Ground-state bootstrap of a Kerr oscillator with one- and two-photon driving

A bosonic mode a has, with no cut-off on the number of quanta,
  H = a†²a² − 6a†a − (a† + a) + 0.25(a†² + a²) − 0.25(a†²a + a†a²).
Bound its lowest eigenvalue E₀ on both sides.

Bounds, including derived ones, are rounded outwards (lower ones down, upper ones up). Widths and growth factors come from the printed numbers, and keep two significant digits.

Means are taken in a ground state, averaged over complex conjugation, so they are real. The equation of motion is
  [a, H] = 2a†a² − 0.5a†a − 0.25a² + 0.5a† − 6a − 1
For y(m, n) = ⟨a†ᵐaⁿ⟩, stationarity is the recursion
  2(m − n) y(m + 1, n + 1) − 0.25(m − 2n) y(m + 1, n) − 0.25(2m − n) y(m, n + 1) − 0.5n y(m + 1, n − 1) + (m − n)(m + n − 7) y(m, n) + 0.5m y(m − 1, n + 1) + 0.25n(n + 3) y(m, n − 1) − 0.25m(m + 3) y(m − 1, n) − 0.25n(n − 1) y(m, n − 2) + 0.25m(m − 1) y(m − 2, n) = 0
Some of its first cases, as ⟨[O, H]⟩ = 0, are
  O = a: 2⟨a†a²⟩ − 0.25⟨a²⟩ − 0.5⟨a†a⟩ − 5.5⟨a⟩ − 1 = 0
  O = a²: 4⟨a†a³⟩ − 0.5⟨a³⟩ − ⟨a†a²⟩ − 10⟨a²⟩ + ⟨a†a⟩ − 2.5⟨a⟩ + 0.5 = 0
  O = a†a²: 2⟨a†²a³⟩ − 0.75⟨a†²a²⟩ − 0.5⟨a³⟩ − 3⟨a†a²⟩ + ⟨a²⟩ − 2.5⟨a†a⟩ + 0.5⟨a⟩ = 0
  O = a³: 6⟨a†a⁴⟩ − 0.75⟨a⁴⟩ − 1.5⟨a†a³⟩ − 12⟨a³⟩ + 1.5⟨a†a²⟩ − 4.5⟨a²⟩ + 1.5⟨a⟩ = 0
No operator lowers the ground energy, so ⟨O†[H, O]⟩ ≥ 0:
  O = a: −2⟨a†²a²⟩ + 0.75⟨a†a²⟩ − 0.5⟨a²⟩ + 6⟨a†a⟩ + ⟨a⟩ ≥ 0
  O = a†: 2⟨a†²a²⟩ − 0.75⟨a†a²⟩ + 0.5⟨a²⟩ − 2⟨a†a⟩ − 2⟨a⟩ − 6 ≥ 0
  O = a†a: 0.25⟨a†a²⟩ − ⟨a²⟩ + ⟨a⟩ ≥ 0
  O = a²: −4⟨a†³a³⟩ + 1.5⟨a†²a³⟩ − ⟨a†a³⟩ + 10⟨a†²a²⟩ + 2.5⟨a†a²⟩ − 0.5⟨a²⟩ ≥ 0
  O = a†²: 4⟨a†³a³⟩ − 1.5⟨a†²a³⟩ + ⟨a†a³⟩ + 14⟨a†²a²⟩ − 9.5⟨a†a²⟩ + 2.5⟨a²⟩ − 16⟨a†a⟩ − 10⟨a⟩ − 20 ≥ 0

For a short certificate, H equals −17.3 + v†Gv, where the positive pivots of G's Gaussian elimination show that it is a sum of squares:
  v = (a², a†a, a, a†, 1), G = [0.079, 0, −0.224, 0, 0.282; 0, 0.921, 0.189, −0.215, −3.84; −0.224, 0.189, 0.6965, −0.032, −1.64; 0, −0.215, −0.032, 0.0625, 0.855; 0.282, −3.84, −1.64, 0.855, 17.2375], pivots ≈ 0.079, 0.92, 0.023, 0.0058, 0.068
So E₀ ≥ −17.3.

By themselves, squares O†O with O above degree 2 add nothing, since their leading terms can't cancel. They count in the rows that impose both ⟨O†O⟩ ≥ 0 and ⟨O†[H, O]⟩ ≥ 0. The table has the least and greatest ⟨H⟩ that the constraints allow, for all O up to a degree, from exactly checked semidefinite duals. The width between them is relative to 2.91, the best upper bound's gain over the best coherent state, whose energy is about −14.067.

constraints | free moments | lower | upper | width | seconds
squares only | 8 | −16.998 | none | — | 0.01
both, degree 2 | 7 | −16.996 | −13.69 | 1.1 | 0.02
both, degree 3 | 10 | −16.9770 | −16.917 | 0.021 | 0.05
both, degree 4 | 13 | −16.976024 | −16.9742 | 6.3×10⁻⁴ | 0.08
both, degree 5 | 16 | −16.97595210 | −16.97595209 | 3.4×10⁻⁹ | 0.2

A trial state with 70 oscillator states gives E₀ ≤ −16.97595209. With constraints left out at degree 4, each bound's distance from the opposite end of the best interval, [−16.97595210, −16.97595209], grows by the factor in brackets:

restriction | lower | upper
O above degree 2 only annihilates | −16.9805 (×63) | −15.18 (×1000)
O above degree 2 has at most one creation operator | −16.9774 (×20) | −16.57 (×230)
⟨O†[H, O]⟩ ≥ 0 only to degree 3, stationarity kept | −16.97606 (×1.5) | −16.9712 (×2.7)
⟨O†O⟩ only to degree 3 | −16.97616 (×2.9) | −16.964 (×6.8)

With ⟨H⟩ at most the trial state's energy, the constraints bound other means, beside uncertified values.

mean of | certified at degree 4 | an optimum with squares only
a†a | [4.19058, 4.19090] | 4.19
a†²a² | [13.9676, 13.9698] | 13.93
a† + a | [3.48216, 3.48262] | 3.47
a†² + a² | [3.88588, 3.88665] | 3.84

The best coherent state, rounded to a = 1.9, gives E₀ ≤ −14.052. On the Fock states |2⟩, |3⟩, |4⟩, |5⟩, |6⟩,
  H = [−10, −1.5√3, 0.5√3, 0, 0; −1.5√3, −12, −3.5, 0.5√5, 0; 0.5√3, −3.5, −12, −2√5, 0.25√30; 0, 0.5√5, −2√5, −10, −2.25√6; 0, 0, 0.25√30, −2.25√6, −6],
and the vector (0.09, 0.59, 1, 0.75, 0.25) gives E₀ ≤ −16.964. The ratio ⟨a†²a²⟩/⟨a†a⟩² is in [0.7952, 0.7956], so the number distribution is narrower than Poisson's.